A waveguide of width 2 with three bulges

x | 0 | 6 | 12 | 14 | 16 | 18 | 21 | 23 | 27 | 30
ceiling | 2 | 1 | 0 | −1 | 2 | 2 | −2 | 1 | −1 | −1
floor | 0 | −2 | −3 | −2 | −1 | −2 | −3 | −3 | −2 | −3

Two hard walls run straight between these heights, and level beyond them. Bound the eigenvalues λₙ of −∇² below the continuum.

Bounds are rounded outwards (lower ones down, upper ones up), and all levels with the potential V are rounded down. Gaps and percentages come from the printed numbers.

The continuum's edge is π²/4 = 2.467401. A cross-section of width w costs at least V = π²/w², so the lowest level of −f″ + Vf is a lower bound. Trial states f(x) times the local transverse ground state instead see W = V + (π²(a² + ab + b²)/3 + (a − b)²/4)/w², where a and b are the floor's and ceiling's slopes. So every level of −f″ + Wf is an upper bound (Born–Huang).

x | w | a, b | Ww²
0 to 6 | 2 to 3 | −1/3, −1/6 | 115π²/108 + 1/144 = 10.52
6 to 12 | 3 | −1/6, −1/6 | 37π²/36 = 10.14
12 to 14 | 3 to 1 | 1/2, −1/2 | 13π²/12 + 1/4 = 10.94
14 to 16 | 1 to 3 | 1/2, 3/2 | 25π²/12 + 1/4 = 20.81
16 to 18 | 3 to 4 | −1/2, 0 | 13π²/12 + 1/16 = 10.75
18 to 21 | 4 to 1 | −1/3, −4/3 | 16π²/9 + 1/4 = 17.80
21 to 23 | 1 to 4 | 0, 3/2 | 7π²/4 + 9/16 = 17.83
23 to 27 | 4 to 1 | 1/4, −1/2 | 17π²/16 + 9/64 = 10.63
27 to 30 | 1 to 2 | −1/3, 0 | 28π²/27 + 1/36 = 10.26

At the energy edge − κ², the solution that decays on the left starts with f′/f = κ. By Sturm, a level lies lower exactly if f has a node or ends with f′/f < −κ. In unit steps, integrate with each step's least V at κ = 1.3, and with its largest W at κ = 1.1. The integration carries unrounded values.

to x | w there | least V | f′/f | largest W | f′/f
1 | 13/6 | 2.102 | 1.165 | 2.629 | 1.164
2 | 7/3 | 1.813 | 1.036 | 2.240 | 1.013
3 | 5/2 | 1.579 | 0.917 | 1.932 | 0.855
4 | 8/3 | 1.388 | 0.808 | 1.683 | 0.702
5 | 17/6 | 1.229 | 0.705 | 1.479 | 0.549
6 | 3 | 1.097 | 0.607 | 1.310 | 0.390
7 | 3 | 1.097 | 0.578 | 1.127 | 0.180
8 | 3 | 1.097 | 0.569 | 1.127 | 0.037
9 | 3 | 1.097 | 0.566 | 1.127 | −0.096
10 | 3 | 1.097 | 0.565 | 1.127 | −0.258
11 | 3 | 1.097 | 0.565 | 1.127 | −0.539
12 | 3 | 1.097 | 0.565 | 1.127 | −1.549
13 | 2 | 1.097 | 0.565 | 2.736 | node
14 | 1 | 2.467 | 1.226 | 10.942 | –
15 | 2 | 2.467 | 1.294 | 20.812 | –
16 | 3 | 1.097 | 0.729 | 5.203 | –
17 | 7/2 | 0.806 | 0.440 | 1.195 | –
18 | 4 | 0.617 | 0.184 | 0.878 | –
19 | 3 | 0.617 | 0.012 | 1.977 | –
20 | 2 | 1.097 | 0.298 | 4.449 | –
21 | 1 | 2.467 | 1.184 | 17.796 | –
22 | 5/2 | 1.579 | 0.938 | 17.834 | –
23 | 4 | 0.617 | 0.386 | 2.853 | –
24 | 13/4 | 0.617 | 0.153 | 1.006 | –
25 | 5/2 | 0.934 | 0.264 | 1.700 | –
26 | 7/4 | 1.579 | 0.746 | 3.470 | –
27 | 1 | 3.223 | 1.516 | 10.627 | –
28 | 4/3 | 5.552 | 2.175 | 10.263 | –
29 | 5/3 | 3.553 | 1.682 | 5.773 | –
30 | 2 | 2.467 | 1.325 | 3.695 | –

The first ends above −1.3 with no node, so no level is below 0.7774. The second has a node, so λ₁ ≤ 1.258. These and finer steps give these levels, where with V only the first is a bound:

step | levels with V | with W
1 | 0.9734, 1.081, 1.176, 1.401, 1.703, 1.769, 2.050, 2.102, 2.4003 | 1.255, 1.593, 1.806, 2.001, 2.139, 2.4115
1/4 | 1.097, 1.190, 1.269, 1.447, 1.791, 2.066, 2.155 | 1.239, 1.535, 1.538, 1.694, 1.916, 2.305
1/32 | 1.140, 1.194, 1.338, 1.460, 1.813, 2.163, 2.184 | 1.234, 1.478, 1.524, 1.604, 1.894, 2.276

Cutting off a lead 1.5 widths down with a Robin wall of coefficient κ leaves a tail that costs at least its threshold minus κ². So λₙ is at least the smaller of that and the cut region's n-th level, which finite elements bound by Lehmann–Goerisch. The same functions, with tails that decay at the rate κ, give upper bounds. Binding is the edge minus the upper bound.

n | κ | lower | upper | binding/edge | gap/binding
1 | 1.111 | 1.23114 | 1.23115 | 50.1% | 0.00081%
2 | 1.027 | 1.41242 | 1.41244 | 42.8% | 0.0019%
3 | 0.9773 | 1.51206 | 1.51207 | 38.7% | 0.0010%
4 | 0.9726 | 1.52112 | 1.52113 | 38.4% | 0.0011%
5 | 0.7721 | 1.87103 | 1.87104 | 24.2% | 0.0017%
6 | 0.4731 | 2.24345 | 2.24346 | 9.08% | 0.0045%

Neumann cuts at x = 0 and 30 leave level 7 at or above 2.580, so exactly six levels lie below the edge. Of the binding energies of the first six, in steps of 1/32, V gives 107%, 121%, 118%, 106%, 110% and 136%, and W gives 100%, 94%, 99%, 91%, 96% and 85%. The stepped V also has one spurious level.